Pairing of 7 active spin-½ fermions in momentum shells of a periodic square: quasi-spin bounds

Above two frozen levels, the model keeps three levels at ε = 0, 2, 3 (in model units), with room for 4, 4, 8 time-reversed pairs. Of the 7 spin-½ fermions, one in level 1 stays unpaired (seniority 1), and its fixed energy 0 is left out. With p_j pairs in level j, and S₊ = Σ S_j₊ creating a pair in any state,
H = 4 p₂ + 6 p₃ − G S₊S₋, G = 0.2.
Bound the lowest energy E in this sector.

Bounds are rounded outwards (lower ones down, upper ones up), and the terms that go into them to the safe side. Gaps come from the printed numbers, unless stated otherwise.

Blocking leaves Ω = 3, 4, 8 places for 3 pairs. The levels are quasi-spins 3/2, 2, 4, with S_j₊S_j₋ = p_j(Ω_j − p_j + 1). The Fermi sea p = (3, 0, 0) gives E ≤ 0 − 0.2·(3·1) = −0.6. The total quasi-spin is ≤ 15/2, so its Casimir gives S₊S₋ ≤ 3·13 = 39 and E ≥ 0 − 0.2·39 = −7.8. The state φ that attains 39 fills each level to 1/5, and has energy (1/5)·64 − 7.8 ≤ 5.000.

Schur complement. The state φ draws 3 of 15 places without replacement, so its energy variance is (3·12/14)·[352/15 − (64/15)²] ≤ 13.5315. Orthogonal to φ the quasi-spin is ≤ 13/2, so S₊S₋ ≤ 2·12 and H ≥ 0 − 0.2·24 = −4.8. The lower root of (5 − E)(−4.8 − E) = 13.5315 gives E ≥ −6.028.

Barta. No off-diagonal element of H is positive, so E is at least the least local energy Hψ/ψ of any ψ > 0. With the amplitude Π x_j^p_j on each placement of the 3 pairs, Hψ/ψ = Σ 2ε_j p_j − G[3 + (Σ p_j/x_j)(Σ (Ω_j − p_j) x_j)]. For x = 1, 0.197, 0.141, the five lowest of the 10 fillings p and the highest are
(0, 3, 0): 12 − 0.2·(3 + 15.2285·4.325) ≥ −1.773
(3, 0, 0): 0 − 0.2·(3 + 3·1.916) ≥ −1.750
(0, 0, 3): 18 − 0.2·(3 + 21.2766·4.493) ≥ −1.720
(0, 2, 1): 14 − 0.2·(3 + 17.2445·4.381) ≥ −1.710
(0, 1, 2): 16 − 0.2·(3 + 19.2606·4.437) ≥ −1.692
(1, 0, 2): 12 − 0.2·(3 + 15.1844·3.634) ≥ 0.363
So E ≥ −1.773.

Two-level pieces. Write H as a sum of two pieces, each with one step of the spectrum and a share of G, so that E is at least the sum of their minima. With q pairs above level k, a piece is tridiagonal in q, for two quasi-spins that Perron–Frobenius makes maximal.
k | piece | quasi-spins | q | lowest ≥
1 | 4 q − 0.188 S₊S₋ | 3/2, 6 | 0 to 3 | −1.3534
2 | 2 q − 0.012 S₊S₋ | 7/2, 4 | 0 to 3 | −0.1889
Piece 1 has diagonal (−0.564, 0.992, 3.3, 6.36) and off-diagonal −0.188·(6, √88, √90). Shifted by 1.3534, its pivots are 0.789, 0.734, 0.413, 0.020 > 0.
Piece 2 has diagonal (−0.18, 1.76, 3.748, 5.784) and off-diagonal −0.012·(√120, √168, √126). Shifted by 0.1889, its pivots are 0.00890, 0.00733, 0.635, 5.9 > 0.
Summing both, E ≥ −1.543.

Cauchy–Schwarz. With weights w = 0.491, 0.223, 0.286 of sum 1, S₊S₋ ≤ Σ S_j₊S_j₋/w_j, so H ≥ Σ f_j(p_j) with convex f_j:
f₁ = −(0.2/0.491) p(4 − p), increments −1.222, −0.407, 0.407
f₂ = 4 p − (0.2/0.223) p(5 − p), increments 0.413, 2.206, 4.000, 5.794
f₃ = 6 p − (0.2/0.286) p(9 − p), increments 0.406, 1.804, 3.203, 4.601, 6.000, 7.399, 8.797, 10.196
The 3 smallest increments end at 0.406 (next: 0.407) and give p = (2, 0, 1), so E ≥ −1.6294 + 0 + 0.4055 ≥ −1.224.

The projected BCS state (S₁₊ + 0.1 S₂₊ + 0.069 S₃₊)³|blocked⟩/3! has a squared norm of about 1.24, the t³ coefficient of (1 + t)³ (1 + 0.01 t)⁴ (1 + 0.004761 t)⁸. It has ⟨p⟩ ≈ 2.80, 0.103, 0.0988 and, from unrounded values, Σ 2ε_j⟨p_j⟩ ≤ 1.0055 and ⟨S₊S₋⟩ ≥ 10.7808, so E ≤ 1.0055 − 0.2·10.7808 ≤ −1.1506. Barta's least and greatest local energies Hψ/ψ for a converged ψ > 0 (10 components, 6 ms) give −1.1680 ≤ E ≤ −1.1679, with ⟨p⟩ ≈ 2.78, 0.118, 0.105. That upper bound is a gain of 0.5679 on the sea, of which this projected state misses 3.0%.

The column G = 0.2 gives the gap from each lower bound above to −1.1679, as a share of that gain. The other two use their own gains, and retuned, unrounded bounds.
method | G = 0.05 | G = 0.2 | G = 0.8 | time
Casimir | 8874% | 1168% | 67% | <1 ms
Schur | 10291% | 856% | 16% | <1 ms
Barta | 185% | 107% | 1.8% | 10 ms
two-level pieces | 34% | 66% | 2.0% | 8 ms
Cauchy–Schwarz | 0.070% | 9.9% | 27% | 20 ms